Three lower bounds compared for a cosh-type well in four-dimensional hyperbolic space

(a) A particle in four-dimensional hyperbolic space of curvature −1 has H = −∇² + V with V = cosh⁴r + cosh²r − 6 sech⁴r (ħ²/2m = 1), where r is the distance from a fixed point. E₀ is its lowest energy. Bound E₀ by a solvable potential, by a factorization and by Temple's inequality.
(b) As in (a), with V = cosh⁴r + 9 cosh²r − 6 sech⁴r.

Bounds are rounded outwards (lower ones down, upper ones up), and energy variances are rounded up. Gaps, percentages and ratios of misses come from the rounded numbers as printed.

(a) The ground state has no node, so work among radial states. Here ∇²ψ = ψ″ + 3ψ′ coth r, with weight sinh³r. Put y = sech²r ∈ (0, 1], so that y′ = −2y tanh r, tanh²r = 1 − y and V = 1/y² + 1/y − 6y².

The Pöschl–Teller potential V₀ = −20y has levels eₙ = 9/4 − (5/2 − 2n)² for n < 5/4, and a continuum from 9/4. Since
  y²(V − V₀ − 1199/84) = 1 + y − 1199y²/84 + 20y³ − 6y⁴ = (y − 7/12)²[y(13 − 6y) + 493/168] + 5/3456 ≥ 0
min–max gives E₀ ≥ −4 + 1199/84 = 863/84.

For real W(r), integrating ‖ψ′ + Wψ‖² by parts gives H = A†A + U, with A = d/dr + W and U = V + div W − W², where div W = W′ + 3W coth r. As A†A ≥ 0, E₀ ≥ inf U, and a number lies under U if the difference can be written with no negative term. With W = (a/y + b) tanh r, U = (1 − a²)/y² + (a² − 2ab + 5a + 1)/y + 2ab − b² − a + 3b + (b² + b)y − 6y², and inf U is largest near a = 0.989 and b = 2.92. For W = (1/y + 29/10) tanh r,
  div W = 5/y + 77/10 + 29y/10 and W² = 1/y² + 24/(5y) + 261/100 − 841y/100
  U = 6/(5y) + 509/100 + 1131y/100 − 6y²
  y(U − 58/5) = 6/5 − 651y/100 + 1131y²/100 − 6y³ = (1 − y)[6(y − 177/400)² + 2013/80000] ≥ 0
so E₀ ≥ 58/5 = 11.6.

Let E₁ be the next level in this sector. The Pöschl–Teller potential V₀ = −42y has levels eₙ = 9/4 − (9/2 − 2n)² for n < 9/4, and a continuum from 9/4. Since
  y²(V − V₀ − 49/2) = 1 + y − 49y²/2 + 42y³ − 6y⁴ = (y − 2/5)²[y(186/5 − 6y) + 311/50] + 3/625 + 3y/125 ≥ 0
min–max gives E₁ ≥ −4 + 49/2 = 41/2. If E₁ ≥ ρ, then (H − E₀)(H − ρ) ≥ 0, so a state of mean energy η < ρ and variance σ² gives Temple's bounds η − σ²/(ρ − η) ≤ E₀ ≤ η.

For ψ = φ = (sech r)^(13/2), (H + 91/4)ψ = (1/y² + 1/y + 195y/4 − 6y²)φ. Averaging over the normalized φ², ⟨yⁿ⁺¹⟩/⟨yⁿ⟩ = (n + 5)/(n + 7), so ⟨1/y⁴⟩ = 15, ⟨1/y³⟩ = 5, ⟨1/y²⟩ = 5/2, ⟨1/y⟩ = 3/2, ⟨y⟩ = 5/7, ⟨y²⟩ = 15/28, ⟨y³⟩ = 5/12 and ⟨y⁴⟩ = 1/3. Then
  (ψ, (H + 91/4)ψ) = ⟨1/y² + 1/y + 195y/4 − 6y²⟩ = 5/2 + 3/2 + 975/28 − 45/14 = 997/28
  ‖(H + 91/4)ψ‖² = ⟨1/y⁴ + 2/y³ + 1/y² + 195/(2y) + 171/2 − 12y + 38025y²/16 − 585y³ + 36y⁴⟩ = 15 + 10 + 5/2 + 585/4 + 171/2 − 60/7 + 570375/448 − 975/4 + 12 = 578855/448
so η = −91/4 + 997/28 = 90/7 and σ² = 578855/448 − (997/28)² < 24.3. Thus E₀ ≥ 90/7 − 24.3/(41/2 − 90/7) = 36243/3745 > 9.67.

So 11.60 ≤ E₀ ≤ 12.86, a gap of 8.0% of the zero-point energy (15.7). Numerically (uncertified) E₀ ≈ 11.749. On the same scale the lower bounds 10.27, 11.60 and 9.67 miss it by 9.4%, 0.95% and 13%, and the upper by 7.1%. Here the factorization comes 1.479/0.149 ≈ 9.9 times closer than the solvable potential.

(b) Put y = sech²r ∈ (0, 1], so that y′ = −2y tanh r, tanh²r = 1 − y and V = 1/y² + 9/y − 6y².

The Pöschl–Teller potential V₀ = −143y/4 has levels eₙ = 9/4 − (4 − 2n)² for n < 2, and a continuum from 9/4. Since
  y²(V − V₀ − 295/8) = 1 + 9y − 295y²/8 + 143y³/4 − 6y⁴ = y(y − 2/3)²(111/4 − 6y) + (25/9)(y − 3/5)² + y²/72 ≥ 0
min–max gives E₀ ≥ −55/4 + 295/8 = 185/8.

With W = (a + by + ky²) tanh r, U = 1/y² + 9/y + 3a − a² + (a² − 2ab + a + b)y + (2ab − 2ak − b² + 3b − k − 6)y² + (2ak + b² − 2bk + 5k)y³ + (2bk − k²)y⁴ + k²y⁵, and inf U is largest near a = 9.90, b = −8.99 and k = 4.36. For W = (99/10 − 91y/10 + 9y²/2) tanh r,
  div W = 297/10 + 4y/5 − 159y²/5 + 45y³/2 and W² = 9801/100 − 27819y/100 + 35209y²/100 − 25381y³/100 + 2043y⁴/20 − 81y⁵/4
  U = 1/y² + 9/y − 6831/100 + 27899y/100 − 38989y²/100 + 27631y³/100 − 2043y⁴/20 + 81y⁵/4
  y²(U − 977/40) = 1 + 9y − 18547y²/200 + 27899y³/100 − 38989y⁴/100 + 27631y⁵/100 − 2043y⁶/20 + 81y⁷/4 = (y − 4/5)²[(y − 1/2)²[(81/4)y(y − 11/9)² + 489/80 + 1071y/16] + (y − 1/8)² + 3/352 + y/64] + (1/1375)(y − 3)² ≥ 0
so E₀ ≥ 977/40 > 24.42.

The Pöschl–Teller potential V₀ = −56y has levels eₙ = 9/4 − (11/2 − 2n)² for n < 11/4, and a continuum from 9/4. Since
  y²(V − V₀ − 48) = 1 + 9y − 48y² + 56y³ − 6y⁴ = (y − 1/2)²[y(50 − 6y) + 7/2] + 1/8 ≥ 0
min–max gives E₁ ≥ −10 + 48 = 38.

For ψ = φ = (sech r)^(13/2), (H + 91/4)ψ = (1/y² + 9/y + 195y/4 − 6y²)φ. Averaging over the normalized φ², ⟨yⁿ⁺¹⟩/⟨yⁿ⟩ = (n + 5)/(n + 7), so ⟨1/y⁴⟩ = 15, ⟨1/y³⟩ = 5, ⟨1/y²⟩ = 5/2, ⟨1/y⟩ = 3/2, ⟨y⟩ = 5/7, ⟨y²⟩ = 15/28, ⟨y³⟩ = 5/12 and ⟨y⁴⟩ = 1/3. Then
  (ψ, (H + 91/4)ψ) = ⟨1/y² + 9/y + 195y/4 − 6y²⟩ = 5/2 + 27/2 + 975/28 − 45/14 = 1333/28
  ‖(H + 91/4)ψ‖² = ⟨1/y⁴ + 18/y³ + 81/y² + 195/(2y) + 1731/2 − 108y + 38025y²/16 − 585y³ + 36y⁴⟩ = 15 + 90 + 405/2 + 585/4 + 1731/2 − 540/7 + 570375/448 − 975/4 + 12 = 146145/64
so η = −91/4 + 1333/28 = 174/7 and σ² = 146145/64 − (1333/28)² < 17.1. Thus E₀ ≥ 174/7 − 17.1/(38 − 174/7) = 151701/6440 > 23.55.

So 24.42 ≤ E₀ ≤ 24.86, a gap of 2.1% of the zero-point energy (20.6). Numerically (uncertified) E₀ ≈ 24.605. On the same scale the lower bounds 23.12, 24.42 and 23.55 miss it by 7.2%, 0.90% and 5.1%, and the upper by 1.2%. Here the factorization comes 1.055/0.185 ≈ 5.7 times closer than Temple's inequality.